Casimir inequalities for a spin-½ Heisenberg strip with four sites and one heptagon per cell

Each cell n ∈ ℤ has spins aₙ, bₙ, cₙ and dₙ of length ½ (ħ = 1), and

H = Σₙ [2 (aₙ·bₙ + bₙ·aₙ₊₁ + aₙ·dₙ + cₙ·aₙ₊₁) + 3 dₙ·cₙ₊₁].

Bound the ground-state energy per cell, e, in exact rationals by adding angular momenta.

Bounds and percentage ranges are rounded outwards (lower ends down, upper ends up), but a fraction's decimal after ≈ is rounded to the nearest. The gap and percentages come from the printed bounds.

Averaged over n, let x = ⟨aₙ·bₙ + bₙ·aₙ₊₁⟩/2, y = ⟨aₙ·dₙ + cₙ·aₙ₊₁⟩/2 and z = ⟨dₙ·cₙ₊₁⟩, so that e = 4x + 4y + 3z. A block here is two groups of spins, with one coupling inside each and one between them. The pairs in a group of total length A add up to [A(A + 1) − Σs(s + 1)]/2, and groups of lengths A ≥ B have a scalar product in [−B(A + 1), AB]. A block's lowest level, averaged over its images under the lattice's symmetries, is a linear inequality on the means, and a linear program combines these.

Single bonds give x ≥ −3/4, y ≥ −3/4 and z ≥ −3/4, so e ≥ −3 − 3 − 9/4 = −33/4 = −8.25.

Blocks of three spins:
- b₁·(a₁ + a₂) ≥ −½×(1 + 1), so x ≥ −1/2 (the last optimum had −3/4).
- a₂·(c₁ + d₂) ≥ −½×(1 + 1), so y ≥ −1/2 (was −3/4).
- c₂·(d₁ + a₃) ≥ −½×(1 + 1), so y + z ≥ −1 (was −3/2).
Then e = 4x + y + 3(y + z) ≥ −2 − 1/2 − 3 = −11/2 = −5.5. An optimal point is x = −1/2, y = −1/2, z = −1/2.

Blocks of four spins:
- a₂·(b₁ + c₁ + b₂) ≥ −½×(3/2 + 1), so 2x + y ≥ −5/4 (was −3/2).
Then e = 2x + (2x + y) + 3(y + z) ≥ −1 − 5/4 − 3 = −21/4 = −5.25. An optimal point is x = −1/2, y = −1/4, z = −3/4. Such blocks of five or six gain nothing in x, y and z alone.

Bring in the uncoupled p = ⟨aₙ·cₙ + dₙ·aₙ₊₁⟩/2, q = ⟨aₙ·aₙ₊₁⟩ and r = ⟨aₙ·cₙ₊₁ + dₙ·aₙ₊₂⟩/2, which must cancel in the end:
- a₂·(b₁ + c₁ + b₂ + d₂) ≥ −½×(2 + 1), so x + y ≥ −3/4.
- (a₁ + b₁ + a₂)² ≥ 3/4 (spin ½ or more) puts its three pairs' sum at or above (3/4 − 3×3/4)/2, so 2x + q ≥ −3/4.
- (d₁ + c₂ + a₃)² ≥ 3/4 (spin ½ or more) puts its three pairs' sum at or above (3/4 − 3×3/4)/2, so y + z + r ≥ −3/4.
- With d₁ + c₂ of length 0 or 1, −2 a₂·(d₁ + c₂) + d₁·c₂ is at least 0 − 3/4 = −3/4 or −1 + 1/4 = −3/4, so z − 4p ≥ −3/4.
- With d₁ + a₂ of length 0 or 1, −2 a₃·(d₁ + a₂) + d₁·a₂ is at least 0 − 3/4 = −3/4 or −1 + 1/4 = −3/4, so p − 2q − 2r ≥ −3/4.
Then e = (20/17)(x + y) + (24/17)(2x + q) + (24/17)(y + z) + (24/17)(y + z + r) + (3/17)(z − 4p) + (12/17)(p − 2q − 2r) ≥ −15/17 − 18/17 − 24/17 − 18/17 − 9/68 − 9/17 = −345/68 ≈ −5.0735. An optimal point is x = −15/34, y = −21/68, z = −47/68, p = 1/68, q = 9/68, r = 1/4.

All two-group blocks of up to six among seven consecutive spins (ordered a₁, b₁, c₁, d₁, a₂, …), with 16 unknowns, give e ≥ −4.9855 from 12 inequalities, a separate certificate that is not printed. The uncoupled p, q and r were picked with hindsight, by trying subsets of the means in this program's certificate.

From above, take products of blocks in which two groups at full length are coupled to their least total spin. The projection theorem gives the moments, and a bond between blocks has their product. Periods of 1 and 2 cells were searched.
- Single spins, repeated every cell: point a₁, d₁ up and b₁, c₁ down. Then x = −1/4, y = (−1/4 + 1/4)/2 = 0 and z = −1/4, so e ≤ −7/4 = −1.75.
- Pairs, repeated every cell: couple a₁ with b₁ to a singlet, so that ⟨a₁·b₁⟩ = −3/4; likewise d₁ with c₂. Then x = (−3/4 + 0)/2 = −3/8, y = 0 and z = −3/4, so e ≤ −15/4 = −3.75.
- Up to five spins: nothing lower was found.

Numerically, locally translation-invariant density matrices on 11 spins certify e ≥ −4.373 (1 s for the best cluster tried), and a matrix-product state of bond dimension 32 certifies e ≤ −4.295 (1 s). The gap between the rational bounds −4.9855 (from all two-group blocks) and −15/4 is 1.24, about 29% of |e| ≈ 4.295. By the numerical bounds, the rational lower bound's own error is 49 to 56% of that gap.

The matrix-product state has x = −0.3999, y = −0.1616, z = −0.6830, p = 0.0019, q = 0.1320 and r = 0.1226 (uncertified). Its excess over −345/68 is the sum of each inequality's slack times its multiplier:

inequality | slack | multiplier | product
x + y ≥ −3/4 | 0.1885 | 20/17 | 0.2218
2x + q ≥ −3/4 | 0.0822 | 24/17 | 0.1160
y + z ≥ −1 | 0.1554 | 24/17 | 0.2194
y + z + r ≥ −3/4 | 0.0280 | 24/17 | 0.0395
z − 4p ≥ −3/4 | 0.0594 | 3/17 | 0.0105
p − 2q − 2r ≥ −3/4 | 0.2427 | 12/17 | 0.1713

These products, from the rounded means, add up to 0.7785.